Handy–Bessis bounds for the well x⁴ + 0.1x³ − x² + 4x

A particle on the whole line has H = ½p² + V, with V = x⁴ + 0.1x³ − x² + 4x and ħ = m = 1. Bound the lowest level, E₀.

Bounds, including derived ones, are rounded outwards (lower ones down, upper ones up). Widths come from the printed numbers.

The lowest state has no node, so μₜ = ∫xᵗψ dx are the moments of a positive measure. For a test function h, (H − E)h = R with
  R = −0.5h″ + (x⁴ + 0.1x³ − x² + 4x − E)h.
At E = E₀, ∫Rψ dx = 0. Taking h = xᵗ gives
  μₜ₊₄ + 0.1μₜ₊₃ − μₜ₊₂ + 4μₜ₊₁ − Eμₜ − 0.5t(t − 1)μₜ₋₂ = 0
With μ₀ = 1, in terms of E, μ₁, μ₂ and μ₃,
  μ₄ = E − 4μ₁ + μ₂ − 0.1μ₃
  μ₅ = −0.1E + 0.4μ₁ + Eμ₁ − 4.1μ₂ + 1.01μ₃
  μ₆ = 1 + 1.01E − 4.04μ₁ − 0.1Eμ₁ + 1.41μ₂ + Eμ₂ − 4.201μ₃
  μ₇ = (−1000 − 42010E + 198040μ₁ + 10100Eμ₁ − 82410μ₂ − 1000Eμ₂ + 18301μ₃ + 10000Eμ₃)/10000

Their Hankel matrix must be positive. For instance,
  μ₂μ₄ − μ₃² = Eμ₂ − 4μ₁μ₂ + μ₂² − 0.1μ₂μ₃ − μ₃² ≥ 0
Where that fails, some h has R > 0, which the integral above forbids at E₀. At E = −3.7,
  h = x⁴ + 5x³ + 6x² + 2.5
  h″ = 12x² + 30x + 12
  R = x⁸ + 5.1x⁷ + 5.5x⁶ − 0.4x⁵ + 20.2x⁴ + 42.75x³ + 13.7x² − 5x + 3.25
R is positive, with minimum 0.43 at x ≈ −1.18. As h > 0 too, the local energy E + R/h exceeds E, and E₀ > −3.7 (Barta).
At E = −2,
  h = x⁸ − 16x⁶ − 5x⁵ + 80x⁴ + 57.6x³ − 20x² + 69x + 4
  h″ = 56x⁶ − 480x⁴ − 100x³ + 960x² + 345.6x − 40
  R = x¹² + 0.1x¹¹ − 17x¹⁰ − 2.6x⁹ + 97.5x⁸ + 6.6x⁷ − 174.24x⁶ + 319.4x⁵ + 661.3x⁴ + 16.6x³ − 248x² − 18.8x + 28
R is positive, with minimum 0.30 at x ≈ −1.62. Here h changes sign at x ≈ −2.04 and −0.0569. Kept only where h < 0, so that hR < 0, the test function is a trial state of energy below E, so E₀ < −2.
The table has the best bounds found as more moments are used, each with an exactly checked h. Diagonalization guides the search for E. The interval's width is relative to the first excitation energy, E₁ − E₀ ≈ 3.14.

moments up to | matrix size | E₀ | width | seconds
x⁴ | 3 | ≥ −4.4 | — | 0.02
x⁶ | 4 | ≥ −4.4 | — | 0.02
x⁸ | 5 | ≥ −3.4 | — | 0.02
x¹⁰ | 6 | [−3.2, −0.8] | 0.76 | 0.04
x¹² | 7 | [−2.93, −2.15] | 0.25 | 0.03
x¹⁴ | 8 | [−2.65, −2.23] | 0.13 | 0.04
x¹⁶ | 9 | [−2.65, −2.48] | 0.054 | 0.04
x²⁰ | 11 | [−2.551, −2.521] | 0.0096 | 0.07
x²⁴ | 13 | [−2.5397, −2.5349] | 0.0015 | 0.08
x²⁸ | 15 | [−2.53868, −2.53794] | 2.4×10⁻⁴ | 0.1
x³² | 17 | [−2.53839, −2.538274] | 3.7×10⁻⁵ | 0.2
x⁴⁰ | 21 | [−2.5383038, −2.5383016] | 7.0×10⁻⁷ | 0.4

Any positive factor may multiply both the measure and the test function, which changes the recursion. With moments up to x¹⁶, and factors scaled to the diagonalized state's size:

factor | E₀ | width
exp(−0.08x²) | [−2.62, −2.48] | 0.045
exp(−0.2x²) | [−2.578, −2.48] | 0.031
exp(−0.5x²) | [−2.550, −2.509] | 0.013

With the factor exp(−0.5x²),
  R = −0.5h″ + xh′ + (x⁴ + 0.1x³ − 1.5x² + 4x + 0.5 − E)h
  μₜ₊₄ + 0.1μₜ₊₃ − 1.5μₜ₊₂ + 4μₜ₊₁ + [0.5(2t + 1) − E]μₜ − 0.5t(t − 1)μₜ₋₂ = 0
At E = −2.9,
  h = x⁶ + 4x⁵ + 2x⁴ − 3x³ + 3.6x² − x + 2
  h′ = 6x⁵ + 20x⁴ + 8x³ − 9x² + 7.2x − 1
  h″ = 30x⁴ + 80x³ + 24x² − 18x + 7.2
  R = x¹⁰ + 4.1x⁹ + 0.9x⁸ − 4.8x⁷ + 25.7x⁶ + 45.46x⁵ − 15.7x⁴ − 43.1x³ + 0.44x² + 12.6x + 3.2
R is positive, with minimum 0.23 at x ≈ −0.392. Also h > 0, so E₀ > −2.9.
At E = −2.3,
  h = x⁸ + 7x⁷ + 12x⁶ − 4x⁵ − 3x⁴ + 19x³ − 9x² + 16x − 3
  h′ = 8x⁷ + 49x⁶ + 72x⁵ − 20x⁴ − 12x³ + 57x² − 18x + 16
  h″ = 56x⁶ + 294x⁵ + 360x⁴ − 80x³ − 36x² + 114x − 18
  R = x¹² + 7.1x¹¹ + 11.2x¹⁰ − 9.3x⁹ + 17.4x⁸ + 141.3x⁷ + 59x⁶ − 203.6x⁵ − 112.3x⁴ + 89.9x³ + 43.3x² − 8.2x + 0.6
R is positive, with minimum 0.22 at x ≈ −0.804. Here h changes sign at x ≈ −2.10 and 0.201, so E₀ < −2.3.

moments up to | E₀ with this factor | width | seconds
x⁴ | ≥ −4.7 | — | 0.02
x⁶ | [−3.5, 1.9] | 1.7 | 0.02
x⁸ | [−3.5, −1.8] | 0.54 | 0.03
x¹⁰ | [−2.79, −1.8] | 0.32 | 0.04
x¹² | [−2.66, −2.34] | 0.10 | 0.05
x¹⁴ | [−2.62, −2.508] | 0.036 | 0.05
x¹⁶ | [−2.550, −2.509] | 0.013 | 0.05
x²⁰ | [−2.5418, −2.5368] | 0.0016 | 0.08
x²⁴ | [−2.53866, −2.53809] | 1.8×10⁻⁴ | 0.1
x²⁸ | [−2.538319, −2.538256] | 2.0×10⁻⁵ | 0.2
x³² | [−2.5383064, −2.5382996] | 2.2×10⁻⁶ | 0.2
x⁴⁰ | [−2.53830324, −2.53830315] | 2.9×10⁻⁸ | 0.4

E₀ is concave in the coefficient of x⁴ in V, with slope ⟨x⁴⟩. The same method gives E₀ ≥ −2.6065764 at 0.97 and E₀ ≥ −2.4730857 at 1.03. The chords to E₀ ≤ −2.53830315 at 1 put ⟨x⁴⟩ in [2.17, 2.28], and diagonalization gives 2.22.

Let E* be the lowest level for V = x⁴ + 0.1x³ − x² + 2x. With test functions exp(−0.5x²) h,
  R = −0.5h″ + xh′ + (x⁴ + 0.1x³ − 1.5x² + 2x + 0.5 − E)h
  μₜ₊₄ + 0.1μₜ₊₃ − 1.5μₜ₊₂ + 2μₜ₊₁ + [0.5(2t + 1) − E]μₜ − 0.5t(t − 1)μₜ₋₂ = 0
  μ₄ = −0.5 + E − 2μ₁ + 1.5μ₂ − 0.1μ₃
  μ₅ = 0.05 − 0.1E − 1.3μ₁ + Eμ₁ − 2.15μ₂ + 1.51μ₃
  μ₆ = 0.245 + 1.51E − 2.87μ₁ − 0.1Eμ₁ − 0.035μ₂ + Eμ₂ − 2.301μ₃
At E = −1.4,
  h = x² − x + 0.8
  h′ = 2x − 1
  h″ = 2
  R = x⁶ − 0.9x⁵ − 0.8x⁴ + 3.58x³ + 0.7x² − 1.3x + 0.52
R is positive, with minimum 0.026 at x ≈ −1.04. Also h > 0, so E* > −1.4.
At E = 0,
  h = x⁴ − 1.4x² + 3x − 1
  h′ = 4x³ − 2.8x + 3
  h″ = 12x² − 2.8
  R = x⁸ + 0.1x⁷ − 2.9x⁶ + 4.86x⁵ + 5.9x⁴ − 7.4x³ − 2x² + 2.5x + 0.9
R is positive, with minimum 0.14 at x ≈ −0.390. Here h changes sign at x ≈ −1.83 and 0.399, so E* < 0.
Moments up to x⁴⁰ put E* in [−0.66774454, −0.66774450], and E* − E₀ in [1.87055861, 1.87055874].